Two electrons in an elliptic quantum dot

Two electrons in a trap with frequencies 1 and 2 have the relative Hamiltonian H = p² + ¼[x² + 4y²] + λ/r on ℝ², in oscillator units, with λ = 2. E₁ ≤ E₂ ≤ … are its singlet levels that are even in x and even in y.

Bounds, including ρ, are rounded outwards (lower ones down, upper ones up). Gaps come from the printed numbers.

At λ = 0, the levels (i + ½) + 2(j + ½), with i even and j even, begin with 1.5 at (0, 0), 3.5 at (2, 0), 5.5 at (0, 2), 5.5 at (4, 0) and 7.5 at (2, 2). The tangent 2/r ≥ 3/1.7 − r²/1.7³ takes 0.81417 off each squared trap frequency, leaving modes 0.4311 and 1.7849. So E₁ ≥ 2.872 from 1.7647 + 0.5 × 0.4311 + 0.5 × 1.7849 and E₂ ≥ 3.734 from 1.7647 + 2.5 × 0.4311 + 0.5 × 1.7849.

Trial functions are rᵏ cos lθ exp(−0.35r²), with θ the angle from the x axis and |l| ≤ k ≤ D, where the two lowest powers of l = 0 enter only as 1 + λr to keep ⟨H²⟩ finite. H sends rᵏ to (l² − k²)rᵏ⁻² + λrᵏ⁻¹ + (1.4k + 1.4)rᵏ + (0.51 − 0.75 cos²θ)rᵏ⁺², and between l = 0, 2 and 4, cos²θ has diagonal 1/2, 1/2, 1/2 and couplings √(1/8) and 1/4.

Levels rise with λ, and if Eₙ₊₁ ≥ ρ, a state with mean η < ρ and variance σ² proves Eₙ ≥ η − σ²/(ρ − η). So start from E₅ ≥ 7.5, and raise λ while the Ritz value of E₄ (D = 28) stays under that.
λ | Ritz values just below η | η − σ²/(ρ − η) | from here on
2 | 3.50, 4.97, 6.50 | 7.1627 − (1.4×10⁻¹³)/(7.5 − 7.1627) | E₄ ≥ 7.162

At λ = 2, take ρ = 7.162. On the lowest three Ritz vectors, each negative eigenvalue μ of H − ρ against (H − ρ)² gives one of Lehmann's lower bounds ρ + 1/μ, from E₃ down. E₁'s gap is relative to its Coulomb shift 2.00.
D | functions | E₃ | E₂ | E₁ | σ² for E₁ | gap | time
4 | 8 | [5.19, 6.83] | [4.26, 5.05] | [3.489, 3.505] | 0.027 | 0.80% | 10 ms
6 | 15 | [6.01, 6.57] | [4.939, 4.974] | [3.49955, 3.50025] | 0.0022 | 0.035% | 10 ms
8 | 24 | [6.407, 6.504] | [4.9643, 4.9669] | [3.499973, 3.500012] | 0.00014 | 0.0020% | 10 ms
12 | 48 | [6.49452, 6.49544] | [4.966296, 4.966307] | [3.499999923, 3.500000020] | 3.5×10⁻⁷ | 4.9×10⁻⁶% | 30 ms
For E₁ alone, ρ = 3.734 would have served too. E₁'s trial state has weights 0.8200, 0.1702, 0.0094, 0.0004 in l = 0, 2, 4, 6, and under 0.0001 in each other l.